He⁺ in a spherical cavity with a Robin wall: Temple and Lehmann bounds

In atomic units, H = −½∇² − 2/r acts in the 3D continuum region r < 0.25, with ∂ψ/∂r = −ψ at r = 0.25. Enclose E, the lowest level with ℓ = 0. Levels are counted within that sector.

Bounds, including intermediate ones, are rounded outwards (lower ones down, upper ones up). Gaps come from the printed numbers.

If E < ρ ≤ E₂, the second level, then (H − E)(H − ρ) ≥ 0. That gives Temple's E ≥ ⟨H⟩ − variance/(ρ − ⟨H⟩) whenever ⟨H⟩ < ρ. A polynomial with one node whose local energy Hψ/ψ is proved to exceed 142 shows that E₂ does too. Take ρ = 142.

Put r = 0.25x and write the radial function as f(x). On 0 < x < 1,
  Hf = [−8x f″ − 16f′ − 8f]/x.
The measure is x² dx, and f needs f′(1) = −(1/4)f(1). The first three basis functions are
  f₁ = 5 − x,  Hf₁ = −24/x + 8
  f₂ = 9x − 5x²,  Hf₂ = −144/x + 168 + 40x
  f₃ = 13x² − 9x³,  Hf₃ = −624 + 760x + 72x²
i, j | ⟨fᵢ, fⱼ⟩ | ⟨fᵢ, Hfⱼ⟩ | ⟨Hfᵢ, Hfⱼ⟩
1, 1 | 181/30 | −122/3 | 1216/3
1, 2 | 317/60 | −32 | 1072
2, 2 | 167/35 | −10/3 | 5792
1, 3 | 97/21 | −26 | 4736/5
2, 3 | 239/56 | 236/21 | 27856/5
3, 3 | 109/28 | 3763/105 | 322048/35

Alone, f₁ has ⟨H⟩ = −1220/181 ≈ −6.7403 and variance 21.75. Subtracting 21.75/148.7 ≈ 0.1463 gives E ≥ −6.887.
The 2×2 secular equation 881ε² − 124976ε − 895552 = 0 has roots −6.8363 and 148.70 (rounded up), so E ≤ −6.8363. Lehmann's vector, which maximizes the Temple bound, is near
  f = 6f₁ − f₂ = 30 − 15x + 5x²,
  Hf = −120 − 40x,
with ⟨H⟩ = −2275/333 ≈ −6.83183 and variance 0.7495. Subtracting 0.7495/148.8 ≈ 0.00504 gives E ≥ −6.83687.
The 3×3 secular equation ε³ − 641.605ε² + 68006.0ε + 495246 ≈ 0 has roots −6.8367, 143.45 and 505.00 (rounded up), so E ≤ −6.8367. Lehmann's vector is near
  f = 145f₁ − 24f₂ + 2f₃ = 725 − 361x + 146x² − 18x³,
  Hf = −24/x − 4120 + 560x + 144x²,
with ⟨H⟩ ≈ −6.8364835 and variance 0.03417. Subtracting 0.03417/148.8 ≈ 0.0002296 gives E ≥ −6.836714.

The gap is given relative to Δ = E₂ − E ≈ 149:
functions | Ritz upper | Temple with Ritz's vector | Lehmann lower | gap/Δ | seconds
1 | −6.74 | −6.89 | −6.89 | 0.0010 | 0.002
2 | −6.83633 | −6.83842 | −6.83687 | 3.6e-6 | 0.002
3 | −6.8367079 | −6.8367367 | −6.8367129 | 3.4e-8 | 0.003

Local-energy bounds on the same level with ∂ψ/∂r = −σψ at r = 0.25:
σ | lower | upper
0 | −12.23 | −12.22
4 | 6.24 | 6.25
40 | 46.23 | 46.24
∞ (ψ = 0) | 58.99 | 59.00
The level crosses zero between σ = 0 and 4.